Three-index conditions on a few orbitals: silole (C₄H₆Si), (10e, 10o)

The model geometry is C2v, with these bond lengths in Å: C1–C2, C3–C4 1.34; C1–C4 1.46; Si–C2, Si–C3 1.89; C1–H1, C4–H6 1.08; C2–H2, C3–H5 1.08; Si–H3, Si–H4 1.46. Angles: C3–Si–C2 89°, H3–Si–C2 113°, H2–C2–Si 128°, H1–C1–C2 124°. Dihedrals: C3–Si–C2–C1 0°, H3–Si–C2–C1 about 115°, H2–C2–Si–C3 180°, H1–C1–C2–Si 180°. H is the Coulomb Hamiltonian of 10 electrons in the 10 natural orbitals of a ¹A₁ CASSCF/cc-pVDZ solution, with 17 inner orbitals (9 a₁, 2 b₁, 6 b₂) kept full. This finite model is defined by its integrals in double precision, and its lower bounds say nothing about the continuum.

Orbitals (C2v labels; main atomic weights):
1 (a₁): σ(C1–C4); C1/C4 2p 48%, C2/C3 2p 15%, C1/C4 2s 14%
2 (b₂): σ(C2–H2, C3–H5); H2/H5 1s 44%, C2/C3 2p 43%
3 (a₁): σ(C–C, C–H); H2/H5 1s 31%, C1/C4 2p 27%, C2/C3 2p 24%
4 (b₁): π(C–C); C1/C4 2p 63%, C2/C3 2p 35%
5 (a₂): π(C1–C2, C3–C4); C2/C3 2p 66%, C1/C4 2p 33%
6 (b₁): π*(C1–C2, C3–C4); C2/C3 2p 61%, C1/C4 2p 37%
7 (a₂): π*(C–C); C1/C4 2p 66%, C2/C3 2p 34%
8 (b₂): σ*(C–C, C–H); H2/H5 1s 42%, C2/C3 2p 17%, C1/C4 2p 16%
9 (a₁): σ*(C2–H2, C3–H5); H2/H5 1s 54%, C2/C3 2p 24%
10 (b₂): σ*(C1–C4); C1/C4 2p 43%, C1/C4 2s 26%

The determinant Φ with occupations |2222200000⟩ lies at −443.8609 hartree. E is H's lowest singlet eigenvalue, in millihartree (mEh) from there, and −E will be called the correlation energy. On which orbitals must T1 and T2′ be imposed to mend the DQG lower bound?

Energy bounds are rounded outwards (lower ones down, upper ones up). The gaps and percentages that follow come from the printed numbers.

⟨H⟩ is linear in the one- and two-electron density matrices (the moments), so its minimum under conditions that every state obeys is a lower bound, here certified in interval arithmetic. The minimizing moments are called the optimum. With annihilators a, occupations n = a†a and their total N, ⟨B†B⟩ ≥ 0 for any linear combination B of monomials aa (D), a†a† (Q) or a†a (G). For aaa (T1) or a†aa (T2), the three-electron terms cancel in ⟨B†B + BB†⟩ ≥ 0. T2′ is ⟨B†B + CC†⟩ ≥ 0, where C is of type a†aa and B adds single annihilators to it. The moments are spin-invariant, and obey the sum rules ⟨X(N − 10)⟩ = ⟨XS_z⟩ = 0 for X = 1 or a†a.

Full CI (4,936 ¹A₁ functions) gives a state Ψ with the leading weights |2222200000⟩ 0.888, |2221111000⟩ 0.033, |2222020000⟩ 0.030, |2220220000⟩ 0.0068, |2222002000⟩ 0.0050, |2220202000⟩ 0.0044 and occupations 1.983, 1.981, 1.981, 1.936, 1.887, 0.117, 0.061, 0.019, 0.018, 0.017. Ψ proves E ≤ −112.493 and is numerically exact, so a lower bound's gap to that is its own slack. DQG gives E ≥ −127.44 in 0.3 s, a gap of 14.947 mEh, or 13% of the correlation energy.

Restricted to k orbitals, T1 and T2′ are matrices with one row for each operator, or k(2k² − k + 1) spin-adapted rows. The DQG optimum, with (uncertified) occupations 1.979, 1.978, 1.977, 1.934, 1.871, 0.130, 0.066, 0.023, 0.021, 0.021, violates them by over 10⁻⁵ on 5 of the 45 pairs, 52 of the 120 triples and 177 of the 210 quadruples of orbitals. An eigenvalue is the least value of a condition's mean square over B with coefficients of norm 1. Each line below adds the conditions on one of the most violated sets to DQG, or on all sets of a size at once, as separate matrices.
orbitals | rows | lowest eigenvalue | E ≥ | DQG gap closed
{1,7} | 14 | −0.0015 | −127.44 | 0%
{5,6} | 14 | −0.0015 | −127.44 | 0%
{4,8,10} | 48 | −0.0046 | −127.39 | 0.3%
{1,3,7} | 48 | −0.0042 | −127.35 | 0.6%
{4,7,10} | 48 | −0.0040 | −127.42 | 0.1%
{4,5,6,7} | 116 | −0.011 | −126.67 | 5.2%
{4,7,8,10} | 116 | −0.0068 | −127.32 | 0.8%
{1,3,4,7} | 116 | −0.0067 | −127.27 | 1.1%
{1,4,7,10} | 116 | −0.0063 | −127.34 | 0.7%
all pairs | 630 | – | −127.44 | 0%
all triples | 5760 | – | −127.08 | 2.4%

Now grow the best of those quadruples, 4 [π(C–C)], 5 [π(C1–C2, C3–C4)], 6 [π*(C1–C2, C3–C4)] and 7 [π*(C–C)], by adding each time the orbital that exposes the lowest eigenvalue. The DQG optimum violates T1 on the set. Take B₁ = a₆↑a₅↓a₅↑ and B₂ = a₇↓a₅↑a₄↑ (braces are anticommutators).
rounded mean of | Ψ | DQG
{B₁†, B₁} = n₅↑n₅↓n₆↑ + (1−n₅↑)(1−n₅↓)(1−n₆↑) = 1 − n₅↑ − n₅↓ − n₆↑ + n₅↑n₅↓ + n₅↑n₆↑ + n₅↓n₆↑ | 0.0129 | 0.0099
{B₂†, B₂} = n₄↑n₅↑n₇↓ + (1−n₄↑)(1−n₅↑)(1−n₇↓) | 0.0039 | 0.0023
{B₁†, B₂} = −[n₅↑ + (1−n₅↑)]a†₅↓a†₆↑a₇↓a₄↑ = −a†₅↓a†₆↑a₇↓a₄↑ | −0.0047 | −0.0081
In the last column the cross term's size exceeds the Cauchy–Schwarz limit √(0.0099×0.0023) = 0.0048. For B = B₁ + B₂, ⟨B†B + BB†⟩ = 0.0099 + 0.0023 − 2×0.0081 = −0.0040, against 0.0074 in Ψ.
The DQG optimum violates T2′ on the set. Take B₁ = a†₆↓a₇↑a₄↑ and B₂ = a†₄↓a₅↑a₄↑.
rounded mean of | Ψ | DQG
{B₁†, B₁} = n₄↑(1−n₆↓)n₇↑ + (1−n₄↑)n₆↓(1−n₇↑) = n₆↓ − n₄↑n₆↓ + n₄↑n₇↑ − n₆↓n₇↑ | 0.0130 | 0.0070
{B₂†, B₂} = n₄↑(1−n₄↓)n₅↑ + (1−n₄↑)n₄↓(1−n₅↑) | 0.0042 | 0.0036
{B₁†, B₂} = [n₄↑ + (1−n₄↑)]a†₄↓a†₇↑a₆↓a₅↑ = a†₄↓a†₇↑a₆↓a₅↑ | 0.0047 | 0.0081
In the last column the cross term's size exceeds the Cauchy–Schwarz limit √(0.0070×0.0036) = 0.0050. For B = B₁ − B₂, ⟨B†B + BB†⟩ = 0.0070 + 0.0036 − 2×0.0081 = −0.0056, against 0.0078 in Ψ. With 116 rows on {4,5,6,7} (0.3 s), E ≥ −126.67: 5.2% of the DQG gap is closed.

Adding orbital 1, 2, 3, 8, 9 or 10 would expose an eigenvalue of −0.0037, −0.0027, −0.0020, −0.0025, −0.0014 or −0.0034, so 1 [σ(C1–C4)] is next. The previous optimum violates T1 on the enlarged set. Take B₁ = a₅↑a₁↓a₁↑, B₂ = a₇↑a₆↓a₄↑ and B₃ = a₆↓a₆↑a₅↑, with {B₁†, B₂} = 0.
rounded mean of | Ψ | optimum
{B₁†, B₁} = n₁↑n₁↓n₅↑ + (1−n₁↑)(1−n₁↓)(1−n₅↑) = 1 − n₁↑ − n₁↓ − n₅↑ + n₁↑n₁↓ + n₁↑n₅↑ + n₁↓n₅↑ | 0.9311 | 0.9337
{B₂†, B₂} = n₄↑n₆↓n₇↑ + (1−n₄↑)(1−n₆↓)(1−n₇↑) | 0.0220 | 0.0222
{B₃†, B₃} = n₅↑n₆↑n₆↓ + (1−n₅↑)(1−n₆↑)(1−n₆↓) | 0.0128 | 0.0127
{B₁†, B₃} = [n₅↑ + (1−n₅↑)]a†₁↑a†₁↓a₆↓a₆↑ = a†₁↑a†₁↓a₆↓a₆↑ | −0.0130 | −0.0410
{B₂†, B₃} = −[n₆↓ + (1−n₆↓)]a†₄↑a†₇↑a₆↑a₅↑ = −a†₄↑a†₇↑a₆↑a₅↑ | −0.0161 | −0.0163
For B = B₁ + 11B₂ + 16B₃, the last column gives ⟨B†B + BB†⟩ = 0.9337 + 121×0.0222 + 256×0.0127 − 32×0.0410 − 352×0.0163 = −0.1785, against 0.7867 in Ψ.
The previous optimum violates T2′ on the enlarged set. Take B₁ = a†₇↓a₇↑a₄↑, B₂ = a†₆↓a₆↑a₄↑ and B₃ = a†₁↓a₄↑a₁↑.
rounded mean of | Ψ | optimum
{B₁†, B₁} = n₄↑n₇↑(1−n₇↓) + (1−n₄↑)(1−n₇↑)n₇↓ = n₇↓ + n₄↑n₇↑ − n₄↑n₇↓ − n₇↑n₇↓ | 0.0223 | 0.0219
{B₂†, B₂} = n₄↑n₆↑(1−n₆↓) + (1−n₄↑)(1−n₆↑)n₆↓ | 0.0127 | 0.0089
{B₃†, B₃} = n₁↑(1−n₁↓)n₄↑ + (1−n₁↑)n₁↓(1−n₄↑) | 0.0049 | 0.0012
{B₁†, B₂} = [n₄↑ + (1−n₄↑)]a†₆↓a†₇↑a₇↓a₆↑ = a†₆↓a†₇↑a₇↓a₆↑ | −0.0152 | −0.0135
{B₁†, B₃} = −[n₄↑ + (1−n₄↑)]a†₁↓a†₇↑a₇↓a₁↑ = −a†₁↓a†₇↑a₇↓a₁↑ | −0.0004 | −0.0021
{B₂†, B₃} = −[n₄↑ + (1−n₄↑)]a†₁↓a†₆↑a₆↓a₁↑ = −a†₁↓a†₆↑a₆↓a₁↑ | 0.0000 | −0.0019
For B = B₁ + 2B₂ + 2B₃, the last column gives ⟨B†B + BB†⟩ = 0.0219 + 4×0.0089 + 4×0.0012 − 4×0.0135 − 4×0.0021 − 8×0.0019 = −0.0153, against 0.0303 in Ψ. With 230 rows on {1,4,5,6,7} (0.4 s), E ≥ −126.39: 7.0% of the DQG gap is closed.

Adding orbital 2, 3, 8, 9 or 10 would expose an eigenvalue of −0.0060, −0.0046, −0.0053, −0.0035 or −0.0046, so 2 [σ(C2–H2, C3–H5)] is next. The previous optimum violates T1 on the enlarged set. Take B₁ = a₆↑a₄↑a₂↓ and B₂ = a₇↑a₅↑a₂↓.
rounded mean of | Ψ | optimum
{B₁†, B₁} = n₂↓n₄↑n₆↑ + (1−n₂↓)(1−n₄↑)(1−n₆↑) = 1 − n₂↓ − n₄↑ − n₆↑ + n₂↓n₄↑ + n₂↓n₆↑ + n₄↑n₆↑ | 0.0379 | 0.0436
{B₂†, B₂} = n₂↓n₅↑n₇↑ + (1−n₂↓)(1−n₅↑)(1−n₇↑) | 0.0128 | 0.0056
{B₁†, B₂} = [n₂↓ + (1−n₂↓)]a†₄↑a†₆↑a₇↑a₅↑ = a†₄↑a†₆↑a₇↑a₅↑ | 0.0184 | 0.0174
In the last column the cross term's size exceeds the Cauchy–Schwarz limit √(0.0436×0.0056) = 0.0156. For B = B₁ − 2B₂, ⟨B†B + BB†⟩ = 0.0436 + 4×0.0056 − 4×0.0174 = −0.0036, against 0.0155 in Ψ.
The previous optimum violates T2′ on the enlarged set. Take B₁ = a†₂↓a₇↑a₅↑ and B₂ = a†₂↓a₆↑a₄↑.
rounded mean of | Ψ | optimum
{B₁†, B₁} = (1−n₂↓)n₅↑n₇↑ + n₂↓(1−n₅↑)(1−n₇↑) = n₂↓ − n₂↓n₅↑ − n₂↓n₇↑ + n₅↑n₇↑ | 0.0374 | 0.0432
{B₂†, B₂} = (1−n₂↓)n₄↑n₆↑ + n₂↓(1−n₄↑)(1−n₆↑) | 0.0125 | 0.0057
{B₁†, B₂} = [(1−n₂↓) + n₂↓]a†₅↑a†₇↑a₆↑a₄↑ = a†₅↑a†₇↑a₆↑a₄↑ | 0.0184 | 0.0174
In the last column the cross term's size exceeds the Cauchy–Schwarz limit √(0.0432×0.0057) = 0.0157. For B = B₁ − 2B₂, ⟨B†B + BB†⟩ = 0.0432 + 4×0.0057 − 4×0.0174 = −0.0036, against 0.0138 in Ψ. With 402 rows on {1,2,4,5,6,7} (0.6 s), E ≥ −125.71: 12% of the DQG gap is closed.

Adding orbital 3, 8, 9 or 10 would expose an eigenvalue of −0.0061, −0.0053, −0.0051 or −0.0056, so 3 [σ(C–C, C–H)] is next. With 644 rows on {1,2,3,4,5,6,7} (0.7 s), E ≥ −124.78: 18% of the DQG gap is closed.

Adding orbital 8, 9 or 10 would expose an eigenvalue of −0.0087, −0.0079 or −0.0074, so 8 [σ*(C–C, C–H)] is next. With 968 rows on {1,2,3,4,5,6,7,8} (1.6 s), E ≥ −123.55: 26% of the DQG gap is closed.

Adding orbital 9 or 10 would expose an eigenvalue of −0.0089 or −0.0095, so 10 [σ*(C1–C4)] is next. With 1,386 rows on {1,2,3,4,5,6,7,8,10} (4.0 s), E ≥ −117.68: 65% of the DQG gap is closed.

Orbital 9 [σ*(C2–H2, C3–H5)] comes last. With 1,910 rows on {1,2,3,4,5,6,7,8,9,10} (7.7 s), E ≥ −112.863: 98% of the DQG gap is closed, and 0.370 mEh (0.33% of the correlation energy) is left.

Leaving one orbital out loses part of the full gain, from DQG to T1 and T2′ on all orbitals:
orbital | occupation in Ψ | E ≥ | share of the full gain lost
1 [σ(C1–C4)] | 1.983 | −121.92 | 62%
2 [σ(C2–H2, C3–H5)] | 1.981 | −118.45 | 38%
3 [σ(C–C, C–H)] | 1.981 | −120.76 | 54%
4 [π(C–C)] | 1.936 | −118.93 | 42%
5 [π(C1–C2, C3–C4)] | 1.887 | −118.60 | 39%
6 [π*(C1–C2, C3–C4)] | 0.117 | −118.98 | 42%
7 [π*(C–C)] | 0.061 | −119.22 | 44%
8 [σ*(C–C, C–H)] | 0.019 | −120.50 | 52%
9 [σ*(C2–H2, C3–H5)] | 0.018 | −117.68 | 33%
10 [σ*(C1–C4)] | 0.017 | −121.19 | 57%

So 9 of the 10 orbitals, with 73% of the rows, bring 67% of what all 10 gain.